Lower bounds from spin-reflection positivity for a C₁₂H₁₂ hydrocarbon with one square in the Pariser–Parr–Pople model

The molecule is C₁₂H₁₂, with the SMILES C=CC(=C)C=CC1=C(C=C)C=C1. Its 12 carbons, numbered in that order, have one π orbital each, and the 12 bonds are 1–2–3–4, 5–6–7–8–9–10, 11–12, 3–5, 7–12 and 8–11. The Hamiltonian is H = −Σ tᵢⱼhᵢⱼ + U Σ nᵢ↑nᵢ↓ + Σ Vᵢⱼ(nᵢ − 1)(nⱼ − 1), where hᵢⱼ = Σσ (c†ᵢσ cⱼσ + h.c.) hops along a bond. The hopping tᵢⱼ is 2.6 eV on 1–2, 3–4, 5–6 and 9–10, 2.2 eV on 2–3, 3–5, 6–7 and 8–9, and 2.4 eV on the other bonds, with U = 11.13 eV. The geometry is idealized as flat, with bonds of 1.4 Å, regular rings, radial bonds from the rings and 120° angles in the chains; 1–2–3–5, 2–3–5–6, 3–5–6–7, 5–6–7–8 and 7–8–9–10 are trans. The last sum has each pair of atoms once. At r Å apart, Vᵢⱼ is the Mataga–Nishimoto form U/(1 + Ur/14.4) rounded to 0.01 eV, which at the shortest distances gives 5.35 eV at 1.40 Å, 4.40 eV at 1.98 Å and 3.87 eV at 2.425 Å.

E(M) is the lowest energy of this finite lattice model with 12 π electrons and Sᶻ = M, that is, with total spin at least M. We certify these energies and the spin gap.

Bounds are rounded outwards (lower ones down, upper ones up), unless marked ≈. Differences and percentages come from the printed numbers, and errors marked < are rounded up.

Atoms 1, 3, 6, 8, 10 and 12 form one sublattice, against six in the other, and we start from half the difference, M = 0. Exchange particles and holes for the down spins, with a sign on one sublattice. A state becomes a 924×924 matrix W, indexed by the occupations a of six up electrons and b of six down holes. H acts as L(W) = TW + WT + D∘W, where T is the spinless hopping, ∘ multiplies entries, and D(a, b) = ½Σᵢⱼ Vᵢⱼ(aᵢ − bᵢ)(aⱼ − bⱼ) with Vᵢᵢ = 11.13 eV. Moving one electron from atom 1 to 2 costs D = 11.13 − 5.35 = 5.78 eV. The matrix V has no eigenvalue below 4.52 eV, so the cross term −a·Vb is minus a Gram matrix.

Replacing a Hermitian W by |W| can't raise that term and changes no other, so some lowest state has W₀ ⪰ 0 (Lieb). If W ≻ 0 and L(W) ⪰ eW, then E(0) tr(W₀W) = tr(W₀L(W)) ≥ e tr(W₀W). This matrix form of Barta's bound needs only 924×924 factorizations for 853,776 amplitudes. The Hückel levels are ±5.482, ±4.547, ±3.068, ±2.557, ±1.661 and 0 (twice) eV. W = 1 has L(W) = 2T, so the lowest six give e ≈ 2×(−17.315) = −34.630 eV. The best determinant found gives −18.88751 eV and a converged Lanczos vector −21.36671 eV. Errors below are measured from the latter, as shares of the correlation energy between the two, 2.47920 eV.

The matrix exp(−βT) is a projected spin-density-wave state, and multiplying its entries by exp(−gD), a Jastrow factor, keeps it positive (β and g are in 1/eV). With tr W² = 1 and δ = 10⁻⁷ added to the diagonal, the largest e and the Rayleigh quotient bracket E(0) (a dash is below −100):

β | g = 0 | g = 0.02 | g = 0.05 | g = 0.07 | g = 0.1
0.15 | [−25.1, −15.5] | [−25.8, −14.6] | [−26.8, −13.1] | [−27.4, −12.1] | [−28.3, −10.6]
0.3 | [−75, −19.3] | [−30.3, −19.3] | [−23.3, −18.7] | [−24.0, −18.0] | [−25.1, −16.6]
0.4 | [–, −19.4] | [−64, −19.9] | [−22.9, −20.0] | [−22.8, −19.7] | [−24.0, −18.7]
0.7 | [–, −18.3] | [–, −19.5] | [−44, −20.69] | [−27.4, −20.94] | [−23.9, −20.66]
1.5 | [–, −17.3] | [–, −18.8] | [−72, −20.3] | [−53, −20.83] | [−39, −20.91]
3 | [–, −17.1] | [–, −18.6] | [−93, −20.1] | [−76, −20.73] | [−64, −20.86]

The best lower bound here, at β = 0.4 and g = 0.07, errs by 58%, and the best upper bound, at β = 0.7 and g = 0.07, by 17%. Lanczos vectors grown from W = 1 needn't be positive, so δ is tuned for their lower bounds.

steps | least eigenvalue of W | δ | E(0) ≥ | error | E(0) ≤ | error
4 | −0.03 | 0.1 | −27.41 | 244% | −17.311 | 164%
8 | −0.01 | 0.1 | −24.32 | 119% | −20.756 | 25%
12 | −0.01 | 0.1 | −27.34 | 241% | −21.297 | 2.8%
16 | −7×10⁻⁴ | 0.01 | −27.72 | 256% | −21.3611 | 0.23%
24 | −10⁻⁴ | 0.001 | −24.60 | 130% | −21.36666 | 0.0020%
32 | −6×10⁻⁶ | 10⁻⁴ | −22.62 | 51% | −21.36671 | <0.0005%

After 104 Lanczos steps, W's eigenvalues begin 0.603, 0.601, 0.178, 0.177 and 0.156, and 24 of the 924 are below 10⁻⁷. With δ = 10⁻¹⁰ it proves −21.36672 ≤ E(0) ≤ −21.36671 eV, in 17 s. Other sectors go the same way.

M | size of W | free electrons | E(M) ≥ | E(M) ≤ | E(M) − E(M − 1)
0 | 924 | −34.630 | −21.3668 | −21.3667 | –
1 | 792 | −34.630 | −20.9747 | −20.9746 | [0.3920, 0.3922]
2 | 495 | −31.308 | −18.7704 | −18.7703 | [2.2042, 2.2044]
3 | 220 | −26.194 | −15.6041 | −15.6040 | [3.1662, 3.1664]
4 | 66 | −20.058 | −12.0428 | −12.0427 | [3.5612, 3.5614]
5 | 12 | −10.964 | −6.6249 | −6.6248 | [5.4178, 5.4180]
6 | 1 | 0.000 | 0.0000 | 0.0000 | [6.6248, 6.6249]

So the ground state is a singlet, and the lowest state of higher spin is 0.3920 to 0.3922 eV above it, against 0.000 eV for free electrons.